Order of two Bloch levels at Γ in a rectangular lattice with plane group pg

A particle in the infinite continuum has H = −∇² + V, with

V = −0.2 C₁ + 0.3 C₂ + 0.3 C₃ + 0.2 C₄
C₁ = cos x
C₂ = sin x sin y
C₃ = sin x cos y
C₄ = sin 2x sin y

The coordinates are the phases bᵢ·r of the cell's reciprocal basis, so ∇² = ∂x² + 1.5∂y², with energies in units of ħ²b₁²/2m. Reciprocal vectors G = (h, j) have integer entries, and |G|² = h² + 1.5j².

At Bloch vector k = (0, 0), sector A is even under (x, y) → (−x, y + π). Sector B is odd under (−x, y + π). Bound their lowest levels, E_A and E_B, and Δ = E_B − E_A.

Bounds are rounded outwards (lower ones down, upper ones up). Percentages, and bounds on Δ for this V, come from the printed numbers.

Term by term V ≥ −(0.2×1 + 0.3×1 + 0.3×1 + 0.2×1) = −1, and subdividing the cell proves V ≥ v = −0.615.

Sector A has symmetrized waves of kinetic energy 0, 1, 2.5, …, of which eight are needed.

function | kinetic energy t | mean square
f₁ = 1 | 0 | 1
f₂ = cos x | 1 | 1/2
f₃ = sin x sin y | 2.5 | 1/4
f₄ = sin x cos y | 2.5 | 1/4
f₅ = cos 2x | 4 | 1/2
f₆ = sin 2x sin y | 5.5 | 1/4
f₇ = sin 2x cos y | 5.5 | 1/4
f₈ = sin 3x sin y | 10.5 | 1/4

C₁f₁ = f₂
C₂f₁ = f₃
C₃f₁ = f₄
C₄f₁ = f₆
Vf₁ = −0.2 f₂ + 0.3 f₃ + 0.3 f₄ + 0.2 f₆
C₁f₂ = (1/2) f₁ + (1/2) f₅
C₂f₂ = (1/2) f₆
C₃f₂ = (1/2) f₇
C₄f₂ = (1/2) f₃ + (1/2) f₈
Vf₂ = −0.1 f₁ + 0.1 f₃ − 0.1 f₅ + 0.15 f₆ + 0.15 f₇ + 0.1 f₈

So f₁ has energy θ = 0, and squared couplings (after normalization) w₂ = 0.2²/2 = 0.02, w₃ = 0.3²/4 = 0.0225, w₄ = 0.3²/4 = 0.0225 and w₆ = 0.2²/4 = 0.01. Orthogonal to f₁ and f₂, H ≥ t + v ≥ 2.5 − 0.615 = 1.885. So E = −0.0468 is a lower bound if the Schur complement of H − E on f₁ and f₂ is nonnegative. Each other function lowers that by at most the product of its couplings over t + v − E, which leaves [[a, b], [b, c]], with
a = 0.0468 − 0.045/1.9318 − 0.01/4.9318 ≥ 0.02147
c = 0.5234 − 0.0025/1.9318 − 0.005/3.4318 − 0.01125/4.9318 − 0.0025/9.9318 ≥ 0.51811
|b| = |−0.1 − 0.0075/1.9318 − 0.0075/4.9318| ≤ 0.10541
As a > 0 and ac ≥ b², E_A ≥ −0.0468. From above, f₁ + u f₂ has energy (−0.2 u + 0.5 u²)/(1 + 0.5 u²), and u = 0.2 gives E_A ≤ −0.0196.

Sector B starts at t = 1, 1.5, 1.5, …, of which twelve are needed.

function | t | mean square
g₁ = sin x | 1 | 1/2
g₂ = cos y | 1.5 | 1/2
g₃ = sin y | 1.5 | 1/2
g₄ = cos x cos y | 2.5 | 1/4
g₅ = cos x sin y | 2.5 | 1/4
g₆ = sin 2x | 4 | 1/2
g₇ = cos 2x cos y | 5.5 | 1/4
g₈ = cos 2x sin y | 5.5 | 1/4
g₉ = sin x sin 2y | 7 | 1/4
g₁₀ = sin x cos 2y | 7 | 1/4
g₁₁ = sin 2x sin 2y | 10 | 1/4
g₁₂ = cos 3x sin y | 10.5 | 1/4

C₁g₁ = (1/2) g₆
C₂g₁ = (1/2) g₃ − (1/2) g₈
C₃g₁ = (1/2) g₂ − (1/2) g₇
C₄g₁ = (1/2) g₅ − (1/2) g₁₂
Vg₁ = 0.15 g₂ + 0.15 g₃ + 0.1 g₅ − 0.1 g₆ − 0.15 g₇ − 0.15 g₈ − 0.1 g₁₂
C₁g₂ = g₄
C₂g₂ = (1/2) g₉
C₃g₂ = (1/2) g₁ + (1/2) g₁₀
C₄g₂ = (1/2) g₁₁
Vg₂ = 0.15 g₁ − 0.2 g₄ + 0.15 g₉ + 0.15 g₁₀ + 0.1 g₁₁

Here θ = 1, and w₂ = 0.15² = 0.0225, w₃ = 0.15² = 0.0225, w₅ = 0.1²/2 = 0.005, w₆ = 0.1² = 0.01, w₇ = 0.15²/2 = 0.01125, w₈ = 0.15²/2 = 0.01125 and w₁₂ = 0.1²/2 = 0.005. Keeping g₁ and g₂, with E = 0.765 below 1.5 − 0.615:
a = 0.235 − 0.0225/0.12 − 0.005/1.12 − 0.01/2.62 − 0.0225/4.12 − 0.005/9.12 ≥ 0.0332
c = 0.735 − 0.02/1.12 − 0.0225/5.62 − 0.005/8.62 ≥ 0.7125
b = 0.15
As a > 0 and ac ≥ b², E_B ≥ 0.765. From above, g₁ + u g₂ has energy (1 + 0.3 u + 1.5 u²)/(1 + u²), and u = −0.28 gives E_B ≤ 0.959.

So far 0.7846 ≤ Δ ≤ 1.0058, which already puts A lower. Now let P project on a sector's n functions of least kinetic energy, listed above or not. Ritz's upper bound ignores the rest. Schur's lower bound keeps the couplings to them, but lowers V to −0.615 among them. Aronszajn's lowers W = V + 0.615 ≥ 0 to WP(PWP)⁻¹PW, and also bounds the second level, which Temple's inequality needs.

sector | n | Ritz (upper) | Schur | Aronszajn | Temple | (upper − best lower)/splitting | time
A | 1 | 0.000 | −0.070 | −0.063 | −0.166 | 6.7% | 2 ms
A | 4 | −0.0381 | −0.0413 | −0.0412 | −0.0527 | 0.33% | 3 ms
A | 9 | −0.040881 | −0.040922 | −0.040922 | −0.041240 | 0.0043% | 3 ms
A | 20 | −0.04091889 | −0.04091918 | −0.04091917 | −0.04092338 | 3.0×10⁻⁵% | 3 ms
B | 1 | 1.00 | 0.71 | 0.76 | no bound | 25% | 2 ms
B | 3 | 0.923 | 0.898 | 0.900 | 0.822 | 2.4% | 2 ms
B | 8 | 0.9057 | 0.9043 | 0.9043 | 0.8887 | 0.15% | 2 ms
B | 19 | 0.9044400 | 0.9044371 | 0.9044371 | 0.9043634 | 0.00031% | 3 ms

Hence 0.94535599 ≤ Δ ≤ 0.94535917, and A is lower. Among all the levels at this k (uncertified), E_A is band 1 and E_B is band 2.

First-order perturbation theory gives Δ = 1. Second order gives 0 − 0.02/1 − 0.045/2.5 − 0.01/5.5 ≈ −0.0398 for A, which is provably too high, by about 0.12% of |Δ|. For B it gives 1 − 0.045/0.5 − 0.005/1.5 − 0.01/3 − 0.0225/4.5 − 0.005/9.5 ≈ 0.8978, which is provably too low, by about 0.70% of |Δ|.

By Hellmann–Feynman, ⟨C⟩ is a level's slope in that term's amplitude. Every term has mean 0 in f₁ and g₁. The means in the converged states are uncertified, and the last column is proved.

term | mean in state A | in state B | Δ without the term
C₁ | 0.20 | 0.07 | [0.933, 0.934]
C₂ | −0.06 | −0.26 | [0.978, 0.979]
C₃ | −0.06 | −0.24 | [0.974, 0.975]
C₄ | −0.03 | −0.06 | [0.950, 0.951]